Bounds on the magnetization of the Kondo lattice model on the honeycomb lattice at n = 1

Spin-½ electrons move on an infinite two-dimensional lattice with sites A and B in each cell. Each site i also has a localized spin ½, labelled i′. Each cell's bonds, with the far end's cell offset in brackets, are A–B, B–A(1,0), B–A(0,1). Each site has three bonds.

  H = −Σ_bonds t T_ij + Σ_sites J_K S_i·S_i′,

with T_ij = Σ_σ (c†_iσ c_jσ + h.c.) and S_i the spin at i. Here t = 1 and J_K = 1. There is n = 1 electron per site. Let m be twice the total Sᶻ per site, and e(m) the lowest energy per site at that m. How large can m be in a ground state, with and without a field term −b m?

Bounds are rounded outwards (lower ones down, upper ones up), and a tiny safety margin can shift even round values. Percentages come from the printed numbers, and the percentage of saturation is rounded up.

Lower bounds come from Anderson's argument. In a symmetry-averaged state equivalent terms have equal means, so one cell of H − 2bSᶻ has the same mean as any cluster operator h with the same total coefficient for each type of term. That mean is at least the lowest level of h over all particle numbers. All sites are equivalent. The coefficients are optimized on the sites A00 B00 A01, and then on A00 B00 A01 B01 A10, there with T_ij and S_i·S_j allowed on further pairs, in 21 s a point. Sites are named by position, so B10 is site B of cell (1,0). Upper bounds are from strips in matrix-product states of bond dimension up to 64. The gap between the two is given relative to the energy 0.769 that the lowest trial state gains over uncorrelated sites, filled at random so as to minimize just the on-site terms. These have energy −0.750.

At m = 1/2, with sites numbered from 1 as listed, the coefficients on three sites, at b = 0, round to
  h = −3(T_12 + T_23)/2 + 2 S_2·S_2′.
With 0, 1, 2, … electrons the lowest levels are about 0.00, −3.00, −4.356, −4.356, −4.356, −3.00, 0.00. The proved minimum gives e ≥ −4.3559/2 ≥ −2.178.

At m = 3/2, the coefficients on three sites, at b = 3.26, round to
  h = −3(T_12 + T_23)/2 + 1.35(S_1·S_1′ + S_3·S_3′)/2 + 0.65 S_2·S_2′ − 6.7(Sᶻ_1 + Sᶻ_3)/2 − 6.34 Sᶻ_2 − 8.79(Sᶻ_1′ + Sᶻ_3′)/2 − 4.25 Sᶻ_2′.
The levels are about −6.52, −11.03, −12.533, −12.540, −12.533, −11.03, −6.52. The proved minimum gives e ≥ [−12.5401 + 3.26 × 3]/2 ≥ −1.381. A separate certificate, not shown, has less rounded coefficients, and its own minimum over all particle numbers gives −1.379.

The table's other lower bounds, including all those on 5 sites, come from separate certificates that are not shown. Unless stated otherwise, what follows uses the better lower bound in each row. Full polarization is m = 2. Each certificate holds at every m, as a line of slope b below e(m).
m | lower bound, 3 sites | lower bound, 5 sites | upper bound | gap | the better bound's line
0 | −2.178 | −1.806 | −1.519 | 37% | −1.806
1/2 | −2.178 | −1.806 | −1.483 | 42% | −1.806
1 | −2.146 | −1.761 | −1.452 | 40% | −2.111 + 0.35m
3/2 | −1.379 | −1.253 | −0.882 | 48% | −4.067 + 1.876m
The fully polarized state is a single product state, with e(2) = 0.25 exactly.

Without a field, no line may lie above a trial energy at the ground state's m. Here the state with m = 0 reaches −1.519, so m ≤ (−1.519 + 4.067)/1.876 ≤ 1.36. That is 68% of saturation at most. By convexity and spin reversal e(0) is the minimum, so full polarization costs at least 0.250 + 1.519 = 1.769 and at most 0.250 + 1.806 = 2.056 per site. To beat the state with m = 3/2, saturation needs b ≥ (0.250 + 0.882)/0.5 ≥ 2.264.

In a field, m minimizes e − bm. A line a + sm and a trial value Φ of e − bm then require a + (s − b)m ≤ Φ.
  At b = 0.4 the state with m = 1 reaches −1.852, so m ≥ (−1.852 + 1.806)/(0 − 0.4) ≥ 0.11 and m ≤ (−1.852 + 4.067)/(1.876 − 0.4) ≤ 1.51.
  At b = 0.8 the state with m = 1 reaches −2.252, so m ≥ (−2.252 + 1.806)/(0 − 0.8) ≥ 0.55 and m ≤ (−2.252 + 4.067)/(1.876 − 0.8) ≤ 1.69.
  At b = 1.1 the state with m = 1 reaches −2.552, so m ≥ (−2.552 + 1.806)/(0 − 1.1) ≥ 0.67 and m ≤ (−2.552 + 4.067)/(1.876 − 1.1) ≤ 1.96.
  At b = 1.5 the state with m = 3/2 reaches −3.132, so m ≥ (−3.132 + 2.111)/(0.35 − 1.5) ≥ 0.88.

Convexity also brackets the field that holds a given m between chords (lower limits under 0.01 are left out):
  m = 1/2: b ≤ (−1.452 + 1.806)/0.5 ≤ 0.71
  m = 1: b ≤ (−0.882 + 1.761)/0.5 ≤ 1.76
  m = 3/2: b ≥ (−1.253 + 1.452)/0.5 ≥ 0.39 and b ≤ (0.250 + 1.253)/0.5 ≤ 3.01